Stability against breakup of an exciton on a neutral donor with hole mass 1.5 and electron masses 10 and 1 in a plane

Four point charges move in a continuous plane, with H = Σ pᵢ²/2mᵢ + Σᵢ<ⱼ qᵢqⱼ/rᵢⱼ and ħ = 1. Particles 1 to 4 have charges +1, −1, +1, −1 and masses ∞, 10, 1.5, 1. E is the bottom of the spectrum. Labels such as 12 name groups of particles. Is there a bound state, and by how much?

All bounds are rounded outwards (lower ones down, upper ones up). Percentages come from the printed numbers and, except the first trial function's, are rounded down.

By the HVZ theorem the continuum starts at the lowest breakup into two fragments. A trial energy proves binding only against lower bounds on those. A fragment with no attraction counts as 0, and a pair with attraction −g/r and ν = 1/mᵢ + 1/mⱼ has −2g²/ν. Triples are bounded below by a verified local energy (Barta) or by their pairs. Upper bounds come from Gaussians or from their own breakups. Rounded outwards:
12: g = 1, ν = 0.1, energy −20
14: g = 1, ν = 1, energy −2
23: g = 1, ν = 23/30, energy [−2.60870, −2.60869]
34: g = 1, ν = 5/3, energy −1.2
123: [−20.03712, −20.00000], not shown to be below its pair 12
124: [−20.03328, −20.00000], not shown to be below its pair 12
134: [−2.04146, −2.02903], at least 1.4% below its pair 14
234: [−2.62144, −2.60909], at least 0.014% below its pair 23

The breakups are:
fragments | their charges | energy
12 + 34 | 0, 0 | −21.2
124 + 3 | −1, +1 | [−20.03328, −20.00000]
123 + 4 | +1, −1 | [−20.03712, −20.00000]
14 + 23 | 0, 0 | [−4.60870, −4.60869]
234 + 1 | −1, +1 | [−2.62144, −2.60909]
134 + 2 | +1, −1 | [−2.04146, −2.02903]
13 + 24 | +2, −2 | 0
The lowest is 12 + 34.

A first trial function is exp(−Σ aᵢⱼrᵢⱼ²), with a₁₂ = 160, a₁₄ = 0.011, a₂₃ = 0.018, a₃₄ = 0.56 and the rest zero. Its kinetic energy is Σaν ≈ (160 × 0.1 + 0.011 × 1 + 0.018 × 23/30 + 0.56 × 5/3) ≈ 16.96. Each ⟨1/r⟩ is √(2π/Ω), where Ω is the pair's resistance in a network of conductances aᵢⱼ: Ω₁₂ = 0.006250, Ω₁₃ = 34.74, Ω₁₄ = 35.16, Ω₂₃ = 34.74, Ω₂₄ = 35.16, Ω₃₄ = 1.764. The potential energy is −31.71 + 0.4253 − 0.4227 − 0.4253 + 0.4227 − 1.887 ≈ −33.60. The total, about −16.64, is 22% short of −21.20000.

Sums of such Gaussians, with every aᵢⱼ locally optimized as a random search adds terms, under a growing cap on their widths, give in ball arithmetic the upper bounds U. Margins are relative, and rounded down.
Gaussians | U | margin below −21.20000 | seconds
1 | −16.643 | −21.5% | 0.04
3 | −20.668 | −2.51% | 0.1
8 | −21.123 | −0.364% | 0.4
20 | −21.19532 | −0.0221% | 0.9
60 | −21.19964 | −0.00170% | 2.0
200 | −21.19981 | −8.97×10⁻⁴% | 7.9

The best U stays 1.9×10⁻⁴ above the fragments' upper bound, with ⟨r₂₄⟩ = 31 in the last trial state. So no binding is found, though these bounds don't exclude it. A separate splitting of H into triples gives E ≥ −21.313, so the binding energy is at most 0.113.